Spectral gap of a quantum tree with ten vertices and nine wires

The wires are EH, FG of length 1; AD, AJ, BC of length 2; AB, BE of length 3; EF, FI of length 4. The Hamiltonian is −d²/dx², with ψ continuous and outgoing slopes that add up to zero at each vertex, so λ₁ = 0. Bound the gap λ₂. Which wire's length matters most?

Bounds are rounded outwards (lower ones down, upper ones up). Percentages and ratios come from the printed bounds.

Cutting any wire disconnects the graph, so rearrangement compares it only with an interval of the same length 22 (Nicaise): λ₂ ≥ π²/484 ≥ 0.0203.

From above, take ψ linear on each wire, with A = −4, B = −2, C = −2, D = −4, E = 1, F = 4, G = 4, H = 1, I = 5, J = −4.

wire | ℓ | ∫ψ′² | ∫ψ | ∫ψ²
AB | 3 | 4/3 | −9 | 28
AD | 2 | 0 | −8 | 32
AJ | 2 | 0 | −8 | 32
BC | 2 | 0 | −4 | 8
BE | 3 | 3 | −3/2 | 3
EF | 4 | 9/4 | 10 | 28
EH | 1 | 0 | 1 | 1
FG | 1 | 0 | 4 | 16
FI | 4 | 1/4 | 18 | 244/3
all | 22 | 41/6 | 5/2 | 688/3

With its mean removed, λ₂ ≤ (41/6)/(688/3 − (5/2)²/22) = 1804/60469 ≤ 0.02984.

On all such functions, ∫ψ′² − 0.027∫ψ² has the diagonal (1.270, 1.095, 0.482, 0.482, 1.511, 1.419, 0.991, 0.991, 0.214, 0.482) and the off-diagonals −1.0045 for ℓ = 1, −0.509 for ℓ = 2, −0.3468 for ℓ = 3 and −0.268 for ℓ = 4. Of its pivots 1.27, 1.00, 0.223, 0.236, 1.21, 1.36, 0.249, 0.0076, −4.05, 0.030, one is negative, so these functions' gap exceeds 0.027. The rest of a general ψ vanishes at the vertices, adds its energy without a cross term, and costs at least π²/16. By Cauchy–Schwarz, 1/λ₂ ≤ 1/0.027 + 16/π², so λ₂ ≥ 0.02586. Dividing the wires into equal elements, the same two arguments give:

length | nodes | lower | upper | width/upper | time
1 | 23 | 0.028679 | 0.028764 | 0.30% | 2 ms
1/2 | 45 | 0.028691 | 0.028713 | 0.077% | 2 ms
1/4 | 89 | 0.0286939 | 0.0286992 | 0.018% | 7 ms
1/8 | 177 | 0.0286946 | 0.0286960 | 0.0049% | 20 ms

On a wire of length ℓ, a solution of energy k² is fixed by its end values, which allows an exact count. The number of levels below k² is Σ⌊kℓ/π⌋ plus the number of negative Gaussian pivots of the vertex matrix with diagonal Σ cot kℓ and off-diagonals −1/sin kℓ.

Here every kℓ is below π, so only the pivots count.

k | pivots, A to J | count
0.16939 | 7.47, 5.86, 1.29, 1.37, 7.01, 7.97, 1.43, −0.107, 11.4, 0.00015 | 1
0.1694 | 7.47, 5.86, 1.29, 1.37, 7.01, 7.97, 1.43, −0.107, 11.3, −0.00012 | 2

The count alone gives 0.0286929 ≤ λ₂ ≤ 0.0286964, and its lower bound is 1.4 times the first one. The elements' best lower and upper bounds are sharper, so in all 0.0286946 ≤ λ₂ ≤ 0.0286960.

Shortening a wire cannot lower λ₂. Here each in turn loses a length of 1/2.

wire | trial ψ at its vertices | new λ₂ ≥ | new λ₂ ≤ | change of midpoint
BE | −2, 1 | 0.030632 | 0.030633 | +6.8%
EF | 1, 4 | 0.030549 | 0.030550 | +6.5%
AB | −4, −2 | 0.030148 | 0.030149 | +5.1%
FI | 4, 5 | 0.030243 | 0.030244 | +5.4%
AD | −4, −4 | 0.029788 | 0.029789 | +3.8%
AJ | −4, −4 | 0.029788 | 0.029789 | +3.8%
BC | −2, −2 | 0.028993 | 0.028994 | +1.0%
EH | 1, 1 | 0.028720 | 0.028721 | +0.09%
FG | 4, 4 | 0.029662 | 0.029663 | +3.4%

Among these, the largest rise is 6.8%, for BE.